Intermediate Hamiltonians for the Haken exciton potential in two dimensions

In the continuum in two dimensions, H = −½∇² + V(r) in atomic units, with V(r) = −(1 + 0.25(e^(−2r) + e^(−4r)))/r. Bound the lowest level E with m = 0 and with |m| = 1, by splitting off a solvable Coulomb Hamiltonian H₀ and projecting the rest on N functions. Errors, in brackets, are relative to the binding energy.

Bounds are rounded outwards (lower ones down, upper ones up), and the Sturmians' κ and Z in the safe direction. Errors come from the printed numbers.

Write H = H₀ + W with W > 0. By Cauchy–Schwarz, W ≥ Σ|i⟩(B⁻¹)ᵢⱼ⟨j| for any N functions, where Bᵢⱼ = ⟨i|1/W|j⟩. Bazley takes H₀'s lowest eigenstates, so the levels are bounded below by those of an N×N matrix, but capped at the first level of H₀ that is left out. Ritz's upper bound uses ⟨i|W|j⟩ in place of B⁻¹. Integrals and eigenvalues are enclosed in interval arithmetic, and errors are measured from the middle of a validated node count's interval. The tables give that matrix's lowest eigenvalue, the cap, and the resulting bounds.

For m = 0, −3.5330528 < E < −3.5330527, and the next level is between −0.2636 and −0.2635. The base potential −1.5/r leaves W = 0.25(2 − e^(−2r) − e^(−4r))/r. H₀'s levels begin −4.5, −0.5 and −0.18, and its first two reduced radial functions are √r e^(−3r) and (1 − 2r)√r e^(−r). In the first, ⟨1/W⟩ ≈ 1.109379, whose inverse 0.901405 replaces ⟨W⟩ = 39/40 = 0.975. For N = 2, with normalized functions, B ≈ [[1.10938, −0.175102], [−0.175102, 4.72060]] and B⁻¹ ≈ [[0.906713, 0.0336329], [0.0336329, 0.213085]].
N | matrix's lowest | cap | lower | Ritz | lower, next level
1 | −3.5986 | −0.5 | −3.599 (1.9%) | −3.5250 (0.23%) | −0.500 (90%)
2 | −3.5936 | −0.18 | −3.594 (1.7%) | −3.5268 (0.18%) | −0.287 (8.9%)
3 | −3.5926 | −9/98 | −3.593 (1.7%) | −3.5271 (0.17%) | −0.282 (7.0%)
4 | −3.5922 | −1/18 | −3.593 (1.7%) | −3.5272 (0.17%) | −0.281 (6.6%)
6 | −3.5920 | −9/338 | −3.592 (1.7%) | −3.5273 (0.16%) | −0.280 (6.2%)

Bound Coulomb states are not complete, but the Sturmians Sₙ, which are √r e^(−κr) times Laguerre polynomials orthonormal in the weight 1/r, are. With a base −Z/r, they make H₀ + ½κ² diagonal, with entries κ(n + 0.5) − Z for n = 0, 1, …. Projecting W on Sₙ/r then proves E ≥ −½κ² if that diagonal plus B⁻¹ is positive, and no omitted entry is negative. Any Z ≥ 1.5 keeps W positive, and Z is taken about as large as the omitted entries allow. The Ritz column uses its own κ, at which −½κ² is its result. For N = 1, κ = 2.6596 and Z = 3.9 give the entries −2.5702 and 0.0894, and B⁻¹ ≈ 2.570226 lifts the first to 0.000026. For N = 2, κ = 2.658279 and Z = 6.6 give the entries −5.2708605, −2.6125815 and 0.0456975. Then B ≈ [[0.189644774, 0.00391871366], [0.00391871366, 0.184756007]], and the sum [[0.00446793, −0.111891], [−0.111891, 2.80234]] has determinant 1.1×10⁻⁶.
N | κ | Z | lower | Sturmian Ritz | time
1 | 2.6596 | 3.9 | −3.5368 (0.11%) | −3.503 (0.85%) | 60 ms
2 | 2.658279 | 6.6 | −3.53323 (0.0050%) | −3.5307 (0.067%) | 0.2 s
3 | 2.6582202 | 9.3 | −3.533068 (0.00043%) | −3.53279 (0.0074%) | 0.8 s
From below, one Sturmian beats the best result with six bound states.

For |m| = 1, −0.23216149 < E < −0.23216148, and the next level is between −0.08209 and −0.08208. With the base −1.5/r, H₀'s levels begin −0.5, −0.18 and −9/98, and its first two reduced radial functions are r^(3/2) e^(−r) and (1 − 2r/5)r^(3/2) e^(−3r/5). In the first, ⟨1/W⟩ ≈ 4.07887, whose inverse 0.245166 replaces ⟨W⟩ = 397/1296 ≈ 0.306327. For N = 2, with normalized functions, B ≈ [[4.078872, −1.443966], [−1.443966, 12.01301]] and B⁻¹ ≈ [[0.256062, 0.0307787], [0.0307787, 0.0869427]].
N | matrix's lowest | cap | lower | Ritz | lower, next level
1 | −0.2548 | −0.18 | −0.255 (9.8%) | −0.193 (17%) | −0.1800 (119%)
2 | −0.2500 | −9/98 | −0.250 (7.7%) | −0.221 (4.8%) | −0.0919 (12%)
3 | −0.2486 | −1/18 | −0.249 (7.3%) | −0.2242 (3.4%) | −0.0877 (6.8%)
4 | −0.2481 | −9/242 | −0.249 (7.3%) | −0.2249 (3.1%) | −0.0875 (6.6%)
6 | −0.2476 | −0.02 | −0.248 (6.8%) | −0.2255 (2.9%) | −0.0872 (6.2%)

The deeper base −5/r, tuned for N = 6, has the levels −50/9, −2 and −50/49. In its lowest state, ⟨1/W⟩ ≈ 0.1535388, whose inverse 6.51301 replaces ⟨W⟩ = 86055995/10123776 ≈ 8.50039. For N = 2, with normalized functions, B ≈ [[0.153539, −0.0547399], [−0.0547399, 0.451126]] and B⁻¹ ≈ [[6.80750, 0.826026], [0.826026, 2.31691]].
N | matrix's lowest | cap | lower | Ritz | lower, next level
1 | 0.957 | −2 | −2.00 (761%) | 2.95 (1370%) | −2.00 (2340%)
2 | −0.1647 | −50/49 | −1.021 (340%) | −0.113 (51%) | −1.021 (1140%)
3 | −0.23319 | −50/81 | −0.618 (166%) | −0.2242 (3.4%) | −0.618 (653%)
4 | −0.23536 | −50/121 | −0.414 (78%) | −0.2294 (1.2%) | −0.414 (404%)
6 | −0.23536 | −2/9 | −0.2354 (1.4%) | −0.2294 (1.2%) | −0.223 (172%)
The cap sets the lower bound on E at N = 1, 2, 3 and 4.

With Sturmians, the entries are κ(n + 1.5) − Z. For N = 1, κ = 0.6827 and Z = 1.7 give the entries −0.67595 and 0.00675, and B⁻¹ ≈ 0.676067 lifts the first to 0.00012. For N = 2, κ = 0.68167 and Z = 2.38 give the entries −1.357495, −0.675825 and 0.005845. Then B ≈ [[0.73641649, 0.012998319], [0.012998319, 0.74079073]], and the sum [[0.000852918, −0.0238343], [−0.0238343, 0.674502]] has determinant 7.2×10⁻⁶.
N | κ | Z | lower | Sturmian Ritz | time
1 | 0.6827 | 1.7 | −0.23304 (0.38%) | −0.23150 (0.28%) | 60 ms
2 | 0.68167 | 2.38 | −0.23234 (0.077%) | −0.23186 (0.13%) | 0.2 s
3 | 0.681504 | 3 | −0.232224 (0.027%) | −0.23200 (0.070%) | 0.3 s
4 | 0.681446 | 3.7 | −0.232185 (0.010%) | −0.232084 (0.033%) | 0.5 s
6 | 0.6814182 | 5.1 | −0.2321654 (0.0017%) | −0.232142 (0.0084%) | 0.7 s
From below, one Sturmian beats the best result with six bound states.